Bose–Bose mixture on the two-leg ladder at filling 1/2 + 1/2

Each site of the infinite two-leg ladder holds any number of bosons a and b, with n = n_a + n_b. A site has 2 leg bonds and 1 rung bond.
H = −Σ_leg K_ij − ¼ Σ_rung K_ij + Σ u_i, with K_ij = a_i†a_j + b_i†b_j + h.c. and u = 6n_a(n_a − 1) + 6n_b(n_b − 1) + 9n_a n_b.
Bound e, the lowest energy per site at mean density ⟨n_a⟩ = 1/2 and ⟨n_b⟩ = 1/2.

Bounds and percentage ranges are rounded outwards (lower ends down, upper ends up). Gaps and other percentages come from the printed numbers.

Anderson's bound writes H as a sum of overlapping cluster Hamiltonians h, each at least its lowest level. A chemical potential handles the density: replacing u by v = u − 0.4n shifts e by −0.4. Each h conserves N = Σ n, so small N can be diagonalized (levels at or near the minimum are rounded down, to certified floors). For the tail of large N, h is bounded by a sum of one-site floors, since ±K_ij ≤ n_i + n_j, and minimizing over the composition gives u ≥ (21/4)n² − 6n.
A leg bond has h = −K₁₂ + (4/9)(v₁ + v₂). On |a, b⟩, |ab, 0⟩ (symmetrized) it is [−16/45, −2; −2, 164/45]. For N = 0…2 the lowest levels, with their (N_a, N_b), are 0, −1.178 (1, 0), −1.184 (1, 1). For whole n the floor is (7/3)n² − (173/45)n ≥ 3n − 203/45 on each end, so h ≥ 3N − 406/45, which is at least −0.0223 from N = 3 on.
A rung bond has 1/4 times the h of a leg bond.
So e ≥ 0.4 − 1.184 + 1/2 × (−0.296) ≥ −0.932.

Trial states bound e from above. The best Gutzwiller product of one-site states that was found has probabilities P(0), P(1), … ≈ 0.064, 0.872, 0.063, 0.001, <0.001, … with |⟨a⟩| = 0.40 and |⟨b⟩| = 0.40. From its unrounded amplitudes, on-site energy 0.643 and hopping −0.736 give e ≤ −0.093. Products of clusters of 2 sites, holding 1/2 of the leg bonds, give −0.210. A pair gas starts from n = 1 everywhere, each boson in the same superposition, with energy 0. Exciting a bond to the normalized first-order correction to its two sites costs Δ = 10.08, with matrix element τ = 1.4√2 and 0.35√2 on leg and rung bonds. Let ψ be the square root of a distribution that excites disjoint bonds with weight y² each, y = 0.18 and 0.043. As ψ ≥ 0 and no off-diagonal element of H is positive, other hops can be dropped, and a bond that is excited with probability w adds at most w(Δ − 2τ/y). The monomer–dimer recursion gives w ≥ 0.02946 and 0.001634. With 1 and 1/2 bonds per site that adds at most −0.361, so e ≤ −0.361. Matrix-product states of bond dimension 2, 4, 8 and 12 give −0.176, −0.308, −0.398 and −0.404.

In the table, a cluster's bonds first have equal weights within a class, each with its share of its ends. Then each u, n_a, n_b and bond gets its own weight. The chemical potential is optimized for every entry. Sectors up to the listed N (lower for a row's smaller clusters) are certified one by one, on symmetric states, which hold the lowest level by Perron–Frobenius. A star is all the bonds at one site. An asterisk means that the tail's floor is reached, so a higher N could do better. Gaps from the reweighted bounds to −0.404 are relative to T = 0.821, the size of the hopping energy in the matrix-product state.
clusters | sites | N ≤ | states in the largest sector | e ≥ (equal) | e ≥ (reweighted) | gap | seconds
bonds | 2, 2 | 18 | 50 | −0.932 | −0.932 | 64% | 1
pairs of adjacent bonds of one class + rung bonds | 3, 2 | 6 | 52 | −0.696 | −0.663 | 32% | 0.2
stars | 4 | 16 | 13925 | −0.590 | −0.543* | 17% | 56
4-rings | 4 | 8 | 313 | −0.776 | −0.776 | 45% | 0.3

For the stars, leaving the weights of n or of u unoptimized gives −0.568 or −0.590. With all weights free, also making equivalent sites agree on every P(n) up to n = 4 gives −0.540. Thus −0.540 ≤ e ≤ −0.404, and the Gutzwiller bound is too high by 37% to 55% of T.

With the hopping scaled by s, using reweighted pairs of adjacent bonds of one class + rung bonds:
s | e ≥ | Gutzwiller e ≤
1/4 | −0.039 | 0.000
1/2 | −0.163 | 0.000
3/4 | −0.374 | 0.000
5/4 | −1.015 | −0.335
3/2 | −1.413 | −0.658
2 | −2.304 | −1.438
As e is concave in s, the true hopping energy at s = 1 is at least (−2.304 + 0.404)/1 = −1.9 and at most (−0.404 + 0.039)/0.75 < −0.486.